Temple's inequality for a Morse-like well

A particle on the line has H = −d²/dx² + V with V = 9e^(−4x) − e^(−2x) − 10e^(−x) (ħ²/2m = 1). E₀ is its lowest energy. Enclose E₀ from the mean and variance of H in simple states, with a proved bound on the next level.

Bounds are rounded outwards (lower ones down, upper ones up), and ρ is rounded down. Gaps and percentages come from the rounded numbers as printed.

Put y = e^(−x) > 0, so that y′ = −y and V = 9y⁴ − y² − 10y.

Let E₁ be the bottom of the rest of the spectrum. The Morse potential V₀ = 289y²/25 − 391y/25 has levels eₙ = −(9/5 − n)² for n < 9/5, and a continuum from 0. Since
  V − V₀ + 1/8 = 9y⁴ − 314y²/25 + 141y/25 + 1/8 = y(y − 7/10)²(9y + 63/5) + (67/100)(y − 2/5)² + y/500 + 89/5000 ≥ 0
min–max gives E₁ ≥ −16/25 − 1/8 = −153/200.

If E₁ ≥ ρ, then (H − E₀)(H − ρ) ≥ 0, so a state of mean energy η < ρ and variance σ² gives Temple's bounds η − σ²/(ρ − η) ≤ E₀ ≤ η. Take ρ = −4/5.

For ψ = φ = y³ e^(−6y), (H + 9)ψ = (9y⁴ − 37y² + 32y)φ. Averaging over the normalized φ², ⟨yⁿ⁺¹⟩/⟨yⁿ⟩ = (n + 6)/12, so ⟨y⟩ = 1/2, ⟨y²⟩ = 7/24, ⟨y³⟩ = 7/36, ⟨y⁴⟩ = 7/48, ⟨y⁵⟩ = 35/288, ⟨y⁶⟩ = 385/3456 and ⟨y⁸⟩ = 5005/41472. Then
  (ψ, (H + 9)ψ) = ⟨9y⁴ − 37y² + 32y⟩ = 21/16 − 259/24 + 16 = 313/48
  ‖(H + 9)ψ‖² = ⟨81y⁸ − 666y⁶ + 576y⁵ + 1369y⁴ − 2368y³ + 1024y²⟩ = 5005/512 − 14245/192 + 70 + 9583/48 − 4144/9 + 896/3 = 200221/4608
so η = −9 + 313/48 = −119/48 and σ² = 200221/4608 − (313/48)² = 4283/4608. Thus E₀ ≥ −119/48 − (4283/4608)/(−4/5 + 119/48) > −3.04.

So −3.04 ≤ E₀ ≤ −2.47, a gap of 22% of the binding energy. Numerically (uncertified) E₀ ≈ −2.588. On the same scale the lower bound misses it by 17%, and the upper by 4.6%. By Eckart's inequality this state has a squared overlap of at least (ρ − η)/(ρ − E₀) ≥ (403/240)/(−4/5 + 3.04) ≥ 0.74 with the true one.